The spinless Salpeter equation for a particle of mass 2 in a potential that changes its power

In the continuum in three dimensions (ħ = c = 1), H = √(p² + 4) + V(r), with V = 4√(1 + r). Bound the lowest level E for ℓ = 0, 1 and 3. Gaps are relative to the kinetic energy, without the rest mass.

Bounds are rounded outwards (lower ones down, upper ones up). Gaps and other percentages come from the printed numbers.

Two local substitutes for the root give lower bounds. One is Herbst's inequality, which in the sector ℓ is |p| ≥ C/r with C = 2Γ(ℓ/2 + 1)²/Γ(ℓ/2 + ½)². It's applied after √(p² + 4) ≥ s|p| + 2√(1 − s²) for any s in [0, 1]. The other uses that the square root is operator monotone: for any φ(r), 4 + p² ≥ M = 4 + φ′ + (2ℓ + 2)φ/r − φ², so H ≥ V + √M if M ≥ 0. From above, the root lies below each tangent (4 + p² + μ²)/(2μ), which gives a Schrödinger operator, and Ritz's method can take it exactly in momentum space. All bounds are proved in interval arithmetic. Brackets show the gap to the best bound on the other side.

For ℓ = 0, where the kinetic energy is about 0.659 (uncertified):
- With C = 2/π and s = 0.57, V + 0.57C/r ≥ 5.6218, with its minimum at r ≈ 0.47, and the mass adds about 1.6433, so E ≥ 7.265 (101%).
- φ = 1.9r/√(0.25 + r²) gives M = 4 + 5.7/√(0.25 + r²) − 3.61r²/(0.25 + r²) − 1.9r²/(0.25 + r²)^(3/2) and E ≥ 7.814 (18%), tightest at r ≈ 0.76.
- φ = r/√(0.25 + r²) + 1.65r e^(−0.5r) gives M = 4 + 3/√(0.25 + r²) + 4.95e^(−0.5r) − 0.825r e^(−0.5r) − r²/(0.25 + r²) − 3.3r²e^(−0.5r)/√(0.25 + r²) − r²/(0.25 + r²)^(3/2) − 2.7225r²e^(−r) and E ≥ 7.865 (10%), tightest at r ≈ 0 and 0.97.
- The best φ solves a Klein–Gordon problem: a validated node count shows 4 + p² ≥ max(7.919 − V, 0)², so E ≥ 7.919 (1.9%).
- The nonrelativistic tangent μ = 2 adds 2 to the level of p²/4 + V, at most 6.0661, so E ≤ 8.067 (22%).
- The tangent μ = 2.65 adds about 2.0797 to the level of p²/5.3 + V, at most 5.8984, so E ≤ 7.979 (9.1%).
- The radial function e^(−1.9r) has ⟨V⟩ ≈ 5.3108 and ⟨p²⟩ = 3.61, so Jensen's inequality would put its kinetic term below 2.7587. Its momentum density, ∝ p²/(p² + 3.61)⁴, gives about 2.6587, so E ≤ 7.970 (7.7%).
- Polynomials of 4, 6 and 8 terms times e^(−4r) give E ≤ 7.93151, 7.93149 and 7.93149 (1.3 s).
So 7.919 ≤ E ≤ 7.93149, a gap of 1.9%. The last Ritz step gained under 0.1% of that.

For ℓ = 1, where the kinetic energy is about 0.903 (uncertified):
- With C = π/2 and s = 0.68, V + 0.68C/r ≥ 6.6972, with its minimum at r ≈ 0.85, and the mass adds about 1.4664, so E ≥ 8.163 (56%).
- φ = 3.37r e^(−0.5r) gives M = 4 + 16.85e^(−0.5r) − 1.685r e^(−0.5r) − 11.3569r²e^(−r) and E ≥ 8.566 (11%), tightest at r ≈ 0 and 1.7.
- φ = 1.52r e^(−0.5r) + 1.99r/(1 + r) gives M = 4 + 9.95/(1 + r) + 7.6e^(−0.5r) − 0.76r e^(−0.5r) − 1.99r/(1 + r)² − 3.9601r²/(1 + r)² − 6.0496r²e^(−0.5r)/(1 + r) − 2.3104r²e^(−r) and E ≥ 8.642 (2.6%), tightest at r ≈ 0 and 1.3.
- The best φ gives E ≥ 8.6570 (0.94%).
- The nonrelativistic tangent μ = 2 adds 2 to the level of p²/4 + V, at most 6.86960, so E ≤ 8.8696 (24%).
- The tangent μ = 2.9 adds about 2.13966 to the level of p²/5.8 + V, at most 6.57300, so E ≤ 8.7127 (6.2%).
- The radial function r e^(−2.2r) has ⟨V⟩ ≈ 5.80726 and ⟨p²⟩ = 4.84, so Jensen's inequality would put its kinetic term below 2.97322. Its momentum density, ∝ p⁴/(p² + 4.84)⁶, gives about 2.88755, so E ≤ 8.6949 (4.2%).
- Polynomials of 4, 6 and 8 terms times r e^(−4r) give E ≤ 8.665480, 8.665477 and 8.665477 (1.5 s).
So 8.6570 ≤ E ≤ 8.665477, a gap of 0.94%. The last Ritz step gained under 0.1% of that.

For ℓ = 3, where the kinetic energy is about 1.27 (uncertified):
- With C = 9π/8 and s = 0.78, V + 0.78C/r ≥ 8.161, with its minimum at r ≈ 1.5, and the mass adds about 1.252, so E ≥ 9.41 (28%).
- φ = 3.3r e^(−0.5r) gives M = 4 + 29.7e^(−0.5r) − 1.65r e^(−0.5r) − 10.89r²e^(−r) and E ≥ 9.694 (5.5%), tightest at r ≈ 1.7.
- φ = 2.2r e^(−0.5r) + 2r/(2 + r) gives M = 4 + 18/(2 + r) + 19.8e^(−0.5r) − 1.1r e^(−0.5r) − 2r/(2 + r)² − 4r²/(2 + r)² − 8.8r²e^(−0.5r)/(2 + r) − 4.84r²e^(−r) and E ≥ 9.725 (3.0%), tightest at r ≈ 0 and 1.8.
- The best φ gives E ≥ 9.7585 (0.40%).
- The nonrelativistic tangent μ = 2 adds 2 to the level of p²/4 + V, at most 8.09485, so E ≤ 10.0949 (26%).
- The tangent μ = 3.3 adds about 2.25606 to the level of p²/6.6 + V, at most 7.55170, so E ≤ 9.8078 (3.9%).
- The radial function r³ e^(−2.7r) has ⟨V⟩ ≈ 6.49753 and ⟨p²⟩ = 7.29, so Jensen's inequality would put its kinetic term below 3.36006. Its momentum density, ∝ p⁸/(p² + 7.29)¹⁰, gives about 3.28493, so E ≤ 9.7825 (1.9%).
- Polynomials of 4, 6 and 8 terms times r³ e^(−4r) give E ≤ 9.763608, 9.763573 and 9.763573 (1.7 s).
So 9.7585 ≤ E ≤ 9.763573, a gap of 0.40%. The last Ritz step gained under 0.1% of that.

The step from ℓ = 0 to ℓ = 1 is therefore between 0.725 and 0.747.